The order of the levels of a one-electron model of Og⁵⁺

In the continuum in three dimensions, H = −½∇² + V(r) in atomic units, with V(r) = −(6 + 112/(1 + 5.2(e^(1.4r) − 1)))/r. The parameters are round model values. A level's label starts with its number of radial nodes plus ℓ + 1. In what order do the bound levels come, as 113 spin-½ particles fill them, and how short a proof does each step have?

Bounds are rounded outwards (lower ones down, upper ones up), and each staircase's heights away from the curve that it bounds, sometimes with an extra margin. Gaps between levels come from the printed numbers.

At a fixed energy ε, w = √r times the radial function obeys w″ = Qw in the variable ln r, with Q = (ℓ + ½)² + 2r²(V − ε). By Sturm's theorem its zeros count the sector's levels below ε, and raising Q can only remove zeros. So a staircase above Q can prove that one level is below ε, and a staircase below Q that the next is above. The table lists consecutive levels from a validated integration, leaving out the deepest, with the running number of states. It then gives the gap to the next level, between the middles of their intervals and relative to the lower one's binding energy, a separating ε, and the fewest steps found for the two staircases, with at most 60 each and round radii.

level | E between | states | gap | ε | steps
5d | −18.38 and −18.37 | 78 | 43% | −14 | 23 + 13
5f | −10.53 and −10.52 | 92 | 22% | – | none found
6s | −8.223 and −8.222 | 94 | 16% | – | none found
6p | −6.947 and −6.946 | 100 | 32% | −5.8 | 52 + 30
6d | −4.725 and −4.724 | 110 | 41% | −3.8 | 32 + 33
7s | −2.7847 and −2.7846 | 112 | 2.1% | – | none found
5g | −2.7269 and −2.7268 | 130 | 14% | – | none found
7p | −2.3486 and −2.3485 | 136 | 3.1% | – | none found
6f | −2.2764 and −2.2763 | 150 | 27% | −2 | 40 + 26
7d | −1.656 and −1.655 | 160 | – | – | –
In this model the 113 particles leave 17 places free in 5g.

One of these pairs of staircases is written out below. On a step of height ±k², let a be k times its length in ln r. Then y = w′/w becomes k(y + k tanh a)/(k + y tanh a) for +k², and k(y − k tan a)/(k + y tan a) for −k². A finite first step starts w at y = k, and the last step adds a zero if it's entered with y < −k. A wall is an infinitely high step, which starts w at zero or ends the count. Each row gives the radius where a step ends, its height (proved in interval arithmetic), a, the new y and the zeros so far. The proof itself uses unrounded a and y.

For 5d < −14, Q = 6.25 − 12r + 28r² − 1120r/(26e^(1.4r) − 21), and a staircase above Q must give at least three zeros:
r | height | a | y | zeros
0.018 | 6.3 | – | 2.510 | 0
0.0265 | 2.5 | 0.6115 | 1.808 | 0
0.035 | 1 | 0.2782 | 1.395 | 0
0.041 | −0.3 | 0.08666 | 1.103 | 0
0.047 | −1.2 | 0.1496 | 0.8145 | 0
0.054 | −2 | 0.1963 | 0.4784 | 0
0.06 | −2.9 | 0.1794 | 0.1613 | 0
0.068 | −3.6 | 0.2375 | −0.2920 | 0
0.077 | −4.4 | 0.2607 | −0.8845 | 0
0.087 | −5.3 | 0.2811 | −1.743 | 0
0.145 | −6.2 | 1.272 | 7.727 | 1
0.175 | −9.8 | 0.5887 | 2.129 | 1
0.21 | −11 | 0.6047 | −0.1131 | 1
0.43 | −11.9 | 2.472 | 2.550 | 2
0.5 | −10.6 | 0.4910 | 0.5702 | 2
0.55 | −9.4 | 0.2922 | −0.3335 | 2
0.61 | −7.6 | 0.2854 | −1.185 | 2
0.67 | −5.7 | 0.2240 | −1.949 | 2
0.74 | −3.1 | 0.1750 | −2.810 | 2
0.84 | 1.1 | 0.1329 | −4.135 | 2
1 | 9 | 0.5231 | −7.966 | 2
1.5 | 42.5 | 2.643 | 7.215 | 3
∞ | wall | – | – | 3

For 5f > −14, Q = 12.25 − 12r + 28r² − 1120r/(26e^(1.4r) − 21), and a staircase below Q must give at most one zero:
r | height | a | y | zeros
0.057 | 2.74 | – | 1.655 | 0
0.077 | 0.65 | 0.2425 | 1.241 | 0
0.094 | −0.8 | 0.1784 | 0.8636 | 0
0.11 | −1.94 | 0.2189 | 0.4866 | 0
0.13 | −3.13 | 0.2955 | −0.04805 | 0
0.155 | −4.3 | 0.3647 | −0.8473 | 0
0.19 | −5.49 | 0.4770 | −2.532 | 0
0.45 | −6.93 | 2.270 | 0.2800 | 1
0.53 | −5.6 | 0.3872 | −0.6535 | 1
0.61 | −3.91 | 0.2780 | −1.345 | 1
0.72 | −1.7 | 0.2162 | −2.108 | 1
0.89 | 2.07 | 0.3050 | −2.971 | 1
∞ | 9.38 | – | k ≈ 3.063 | 1